³⁶Cl in the s1/2–d3/2–f7/2 shell model with a surface delta force, spin 0

³⁶Cl is modelled as three protons and five neutrons outside an inert ²⁸Si core, in the finite basis of the orbits 1s1/2, 0d3/2 and 0f7/2 at ε = 0, 1.3 and 3.6 MeV. They interact only through the surface delta force −4πA δ(Ω₁₂), with all radial integrals set to 1 and A = 0.6 MeV for pairs of isospin 0 and 0.5 MeV for isospin 1. Bound E, the lowest of the 1,384 levels with spin I = 0 and either parity.

Bounds are rounded outwards (lower ones down, upper ones up). Gaps come from the printed numbers, and each set of other percentages is rounded to sum to 100%, counting any unlisted rest.

Some diagonal elements of the interaction V, in MeV:
d3/2–d3/2, J = 0…3: −1.00, −0.72, −0.20, −0.72
d3/2–f7/2, J = 2…5: −2.06, −0.69, −0.46, −0.87 (T = 0) and 0, −0.19, 0, −0.61 (T = 1)
f7/2–f7/2, J = 0…7: −2.00, −1.26, −0.48, −0.59, −0.23, −0.56, −0.12, −0.98
Between J = 0 pairs in s1/2, d3/2, f7/2, V ≈ [−0.50, −0.71, −1.00; −0.71, −1.00, −1.41; −1.00, −1.41, −2.00].

Average over all determinants of protons (s1/2)² (d3/2)¹, neutrons (s1/2)² (d3/2)³. Pair counts times means of the unrounded V, isospin 0 then 1, are 3·(−0.600) + 3·(−0.500) for s1/2–s1/2, 4·(−0.900) + 12·(−0.250) for s1/2–d3/2 and 1.875·(−0.720) + 4.125·(−0.333) for d3/2–d3/2. With Σε = 5.2, this centroid, taken without regard to spin, is −7.42.

H is the sum over 28 pairs of V + (ε₁ + ε₂)/7, whose lowest eigenvalues, with their (J, T), are at least −2.856 (0⁺, 1), −2.220 (1⁺, 0), −1.358 (2⁻, 0) and −1.042 (4⁻, 0). So E ≥ 28·(−2.856) ≥ −79.97. By Yang's bound one pair state holds at most 8·22/(2·28) = 22/7 pairs, so filling the multiplets gives E ≥ (66/7)·(−2.856) + (66/7)·(−2.220) + (64/7)·(−1.358) ≥ −60.28.

Minimizing ⟨H⟩ over two-body density matrices that obey necessary conditions gives a lower bound. Coupled to good angular momentum, the matrix has 47 entries, with ⟨I²⟩ = 0 and ⟨T²⟩ ≥ 2. D, Q and G require ⟨O†O⟩ ≥ 0 for O = aa, a†a† and a†a, and T1 and T2 require ⟨O†O + OO†⟩ ≥ 0 for a†a†a† and a†a†a, in blocks labelled by the rank, parity and isospin of O. Where a row's optimum clearly violates a block not yet imposed, one is named. The last row gives up isospin averaging, to fix exactly Z = 3 valence protons.
conditions | blocks, largest size | E ≥ | gap | violated eigenvalue | time
D | 18, 4 | −55.88 | 2592% | G(1⁺, 0): −3.2 | 30 ms
DQ | 36, 4 | −55.86 | 2591% | G(1⁺, 0): −3.0 | 50 ms
DG | 42, 5 | −16.22 | 389% | T2(3/2⁺, 1/2): −0.17 | 0.2 s
DQG | 60, 5 | −16.22 | 389% | T2(3/2⁺, 1/2): −0.17 | 0.1 s
+T1 | 93, 13 | −16.02 | 378% | T2(3/2⁺, 1/2): −0.15 | 0.3 s
+T2 | 132, 38 | −12.99 | 209% | – | 1 s
+sharp Z | 144, 76 | −12.62 | 189% | – | 8 s
From above, diagonalization in the better parity sector (31,408 states, 13 s) gives −9.22. So −12.62 ≤ E ≤ −9.22 MeV, with the lower bound from the +sharp Z row, whose own certificate isn't printed. Gaps to that upper bound are shares of 1.80 MeV, the trial state's gain below the centroid.

In the trial state, the DQG certificate's squares make up its gap of 7.00 MeV (G 51%, T² 33%, D 16%). Of its 24 G blocks, these matter most. Listed, from unrounded values, are the lowest eigenvalue at the DQ optimum, the MeV lost if the block is dropped, its squares' value in the trial state, and the main transitions in its leading square (where that is well determined).
block | eigenvalue | loss | value | transitions
(1⁺, 0) | −3.00 | 3.6 | 0.14 | –
(1⁺, 1) | −0.70 | 1.4 | 1.67 | 48% f7/2→f7/2, 21% d3/2→s1/2, 18% d3/2→d3/2
(3⁻, 0) | −1.19 | 0.85 | 0.31 | 44% f7/2→s1/2, 30% f7/2→d3/2, 14% s1/2→f7/2
(3⁺, 0) | −1.78 | 0.75 | 0.07 | 99% f7/2→f7/2
(2⁻, 1) | −0.14 | 0.34 | 0.77 | 84% f7/2→d3/2, 16% d3/2→f7/2
(2⁻, 0) | −0.93 | 0.34 | 0.08 | 82% f7/2→d3/2, 18% d3/2→f7/2
(2⁺, 0) | −2.30 | 0.33 | 0.08 | 69% d3/2→s1/2, 30% s1/2→d3/2
(3⁻, 1) | −0.17 | 0.019 | 0.08 | 81% f7/2→s1/2, 19% f7/2→d3/2

The orbits' occupations (uncertified), and the number of pairs in the fullest J = 0 isotriplet:
optimum | s1/2 | d3/2 | f7/2 | pairs
DQ | 2.00 | 2.38 | 3.62 | 20.77
DQG | 2.43 | 3.17 | 2.40 | 2.85
+T1 | 2.46 | 3.10 | 2.44 | 2.69
+T2 | 3.02 | 3.75 | 1.23 | 2.64
diagonalization | 3.28 | 3.69 | 1.03 | 2.65

The lowest level of each of these spins, with the same H, has these two lower bounds and upper bound:
I | DQG | +T2, proton number fixed exactly | E ≤
0 | −16.22 | −12.62 | −9.22
1 | −16.22 | −12.56 | −10.03
2 | −16.12 | −12.42 | −10.32
3 | −15.91 | −12.21 | −9.43
4 | −15.59 | −11.91 | −8.71
5 | −15.17 | −11.51 | −8.89
6 | −14.66 | −10.97 | −7.65
These figures can't order I = 0, 1, 3, 4, 5 or 6 against I = 2.